Rotating before bounding: a multi-spin Ising model in a transverse field on a bow tie

Each site has a spin ½ with Pauli matrices X, Y, Z, and a string is a product of these. Enclose the lowest eigenvalue E₀ of
  (a) H = −3Z₁Z₂Z₃ − 3Z₃Z₄Z₅ − 2X₁ − 2X₂ − 2X₃ − 2X₄ − 2X₅
  (b) H = 2Z₁Z₂Z₃ + Z₃Z₄Z₅ − X₁ − X₂ − X₃ − X₄ − X₅

Bounds, including intermediate ones, are rounded outwards (lower ones down, upper ones up). Percentages come from the rounded numbers as printed.

(a) A sum Σ aP of mutually anticommuting strings squares to Σ a², so it is at least −√(Σ a²). Splitting the terms into such groups,
  −2X₃ − 3Z₁Z₂Z₃ ≥ −√(4 + 9) = −√13
  −2X₅ − 3Z₃Z₄Z₅ ≥ −√(4 + 9) = −√13
  −2X₁ − 2X₂ − 2X₄ ≥ −6 (term by term)
and E₀ ≥ −6 − 2√13 ≥ −13.2112.

A unitary U = exp(iθG/2) keeps the spectrum but changes this bound, so G and θ can be chosen to improve it. A string P that anticommutes with G becomes U†PU = cP + i·sPG, where c = cos θ and s = sin θ. G = Z₁Z₂Y₃ with c = 0.6, s = 0.8 sends
  −3Z₁Z₂Z₃ → −1.8Z₁Z₂Z₃ − 2.4X₃, −3Z₃Z₄Z₅ → −1.8Z₃Z₄Z₅ − 2.4Z₁Z₂X₃Z₄Z₅, −2X₁ → −1.2X₁ − 1.6Y₁Z₂Y₃, −2X₂ → −1.2X₂ − 1.6Z₁Y₂Y₃, −2X₃ → −1.2X₃ + 1.6Z₁Z₂Z₃
and gives H′ = −0.2Z₁Z₂Z₃ − 3.6X₃ − 1.8Z₃Z₄Z₅ − 2.4Z₁Z₂X₃Z₄Z₅ − 1.2X₁ − 1.6Y₁Z₂Y₃ − 1.2X₂ − 1.6Z₁Y₂Y₃ − 2X₄ − 2X₅.
G = Z₁Z₂X₃Y₄Z₅ with c = 0.6, s = 0.8 sends
  −0.2Z₁Z₂Z₃ → −0.12Z₁Z₂Z₃ + 0.16Y₃Y₄Z₅, −2.4Z₁Z₂X₃Z₄Z₅ → −1.44Z₁Z₂X₃Z₄Z₅ − 1.92X₄, −1.2X₁ → −0.72X₁ − 0.96Y₁Z₂X₃Y₄Z₅, −1.2X₂ → −0.72X₂ − 0.96Z₁Y₂X₃Y₄Z₅, −2X₄ → −1.2X₄ + 1.6Z₁Z₂X₃Z₄Z₅, −2X₅ → −1.2X₅ − 1.6Z₁Z₂X₃Y₄Y₅
and gives H″ = −0.12Z₁Z₂Z₃ + 0.16Y₃Y₄Z₅ − 3.6X₃ − 1.8Z₃Z₄Z₅ + 0.16Z₁Z₂X₃Z₄Z₅ − 3.12X₄ − 0.72X₁ − 0.96Y₁Z₂X₃Y₄Z₅ − 1.6Y₁Z₂Y₃ − 0.72X₂ − 0.96Z₁Y₂X₃Y₄Z₅ − 1.6Z₁Y₂Y₃ − 1.2X₅ − 1.6Z₁Z₂X₃Y₄Y₅.

Grouping again,
  −0.72X₁ − 0.12Z₁Z₂Z₃ + 0.16Z₁Z₂X₃Z₄Z₅ ≥ −0.748
  −0.72X₂ − 1.6Y₁Z₂Y₃ − 0.96Y₁Z₂X₃Y₄Z₅ ≥ −2
  −3.6X₃ − 1.6Z₁Y₂Y₃ − 1.8Z₃Z₄Z₅ ≥ −4.332
  −3.12X₄ − 1.6Z₁Z₂X₃Y₄Y₅ ≥ −3.507
  −1.2X₅ − 0.96Z₁Y₂X₃Y₄Z₅ + 0.16Y₃Y₄Z₅ ≥ −1.546
so E₀ ≥ −12.133.

For an upper bound, use the original H and start from the state with X₁ = X₂ = X₃ = X₄ = X₅ = 1. Apply U in turn for
  G = Y₃Z₄Z₅, c₁ = 15/17, s₁ = 8/17
  G = Z₁Y₂Z₃, c₂ = 15/17, s₂ = 8/17
Only products of the fixed strings have nonzero means in the starting state, so ⟨Z₁Z₂Z₃⟩ = s₂ = 8/17, ⟨Z₃Z₄Z₅⟩ = s₁ = 8/17, ⟨X₁⟩ = ⟨X₂⟩ = c₂ = 15/17, ⟨X₃⟩ = c₁c₂ = 225/289, ⟨X₄⟩ = ⟨X₅⟩ = c₁ = 15/17. This gives ⟨H⟩ = −3·(8/17) − 3·(8/17) − 2·(15/17) − 2·(15/17) − 2·(225/289) − 2·(15/17) − 2·(15/17) = −3306/289 ≤ −11.4394.

Hence −12.133 ≤ E₀ ≤ −11.4394, a gap of 6.1% of the trial energy's depth below the spectrum's mean (at 0). Numerically (uncertified) E₀ ≈ −11.4495, so the lower bound has 99% of the slack.

(b) Grouping the terms,
  −X₃ + 2Z₁Z₂Z₃ ≥ −√(1 + 4) = −√5
  −X₅ + Z₃Z₄Z₅ ≥ −√(1 + 1) = −√2
  −X₁ − X₂ − X₄ ≥ −3 (term by term)
and E₀ ≥ −3 − √2 − √5 ≥ −6.6503.

G = Z₁Z₂Y₃ with c = 0.96, s = 0.28 sends
  2Z₁Z₂Z₃ → 1.92Z₁Z₂Z₃ + 0.56X₃, Z₃Z₄Z₅ → 0.96Z₃Z₄Z₅ + 0.28Z₁Z₂X₃Z₄Z₅, −X₁ → −0.96X₁ − 0.28Y₁Z₂Y₃, −X₂ → −0.96X₂ − 0.28Z₁Y₂Y₃, −X₃ → −0.96X₃ + 0.28Z₁Z₂Z₃
and gives H′ = 2.2Z₁Z₂Z₃ − 0.4X₃ + 0.96Z₃Z₄Z₅ + 0.28Z₁Z₂X₃Z₄Z₅ − 0.96X₁ − 0.28Y₁Z₂Y₃ − 0.96X₂ − 0.28Z₁Y₂Y₃ − X₄ − X₅.
G = Z₃Y₄Z₅ with c = 0.6, s = −0.8 sends
  −0.4X₃ → −0.24X₃ + 0.32Y₃Y₄Z₅, 0.96Z₃Z₄Z₅ → 0.576Z₃Z₄Z₅ − 0.768X₄, −0.28Y₁Z₂Y₃ → −0.168Y₁Z₂Y₃ − 0.224Y₁Z₂X₃Y₄Z₅, −0.28Z₁Y₂Y₃ → −0.168Z₁Y₂Y₃ − 0.224Z₁Y₂X₃Y₄Z₅, −X₄ → −0.6X₄ − 0.8Z₃Z₄Z₅, −X₅ → −0.6X₅ + 0.8Z₃Y₄Y₅
and gives H″ = 2.2Z₁Z₂Z₃ − 0.24X₃ + 0.32Y₃Y₄Z₅ − 0.224Z₃Z₄Z₅ − 1.368X₄ + 0.28Z₁Z₂X₃Z₄Z₅ − 0.96X₁ − 0.168Y₁Z₂Y₃ − 0.224Y₁Z₂X₃Y₄Z₅ − 0.96X₂ − 0.168Z₁Y₂Y₃ − 0.224Z₁Y₂X₃Y₄Z₅ − 0.6X₅ + 0.8Z₃Y₄Y₅.

Grouping again,
  −0.96X₁ + 2.2Z₁Z₂Z₃ + 0.28Z₁Z₂X₃Z₄Z₅ ≥ −2.417
  −0.96X₂ − 0.168Y₁Z₂Y₃ − 0.224Y₁Z₂X₃Y₄Z₅ ≥ −1
  −0.24X₃ − 0.168Z₁Y₂Y₃ − 0.224Z₃Z₄Z₅ ≥ −0.369
  −1.368X₄ + 0.8Z₃Y₄Y₅ ≥ −1.585
  −0.6X₅ − 0.224Z₁Y₂X₃Y₄Z₅ + 0.32Y₃Y₄Z₅ ≥ −0.716
so E₀ ≥ −6.087.

For an upper bound, use the original H and start from the state with X₁ = X₂ = X₃ = X₄ = X₅ = 1. Apply U in turn for
  G = Z₁Z₂Y₃, c₁ = 4/5, s₁ = −3/5
  G = Z₃Z₄Y₅, c₂ = 12/13, s₂ = −5/13
Then ⟨Z₁Z₂Z₃⟩ = s₁ = −3/5, ⟨Z₃Z₄Z₅⟩ = s₂ = −5/13, ⟨X₁⟩ = ⟨X₂⟩ = c₁ = 4/5, ⟨X₃⟩ = c₁c₂ = 48/65, ⟨X₄⟩ = ⟨X₅⟩ = c₂ = 12/13. This gives ⟨H⟩ = 2·(−3/5) − 5/13 − 4/5 − 4/5 − 48/65 − 12/13 − 12/13 = −75/13 ≤ −5.7692.

Hence −6.087 ≤ E₀ ≤ −5.7692, a gap of 5.5% of the trial energy's depth below the spectrum's mean (at 0). Numerically E₀ ≈ −5.7807, so the lower bound has 96% of the slack.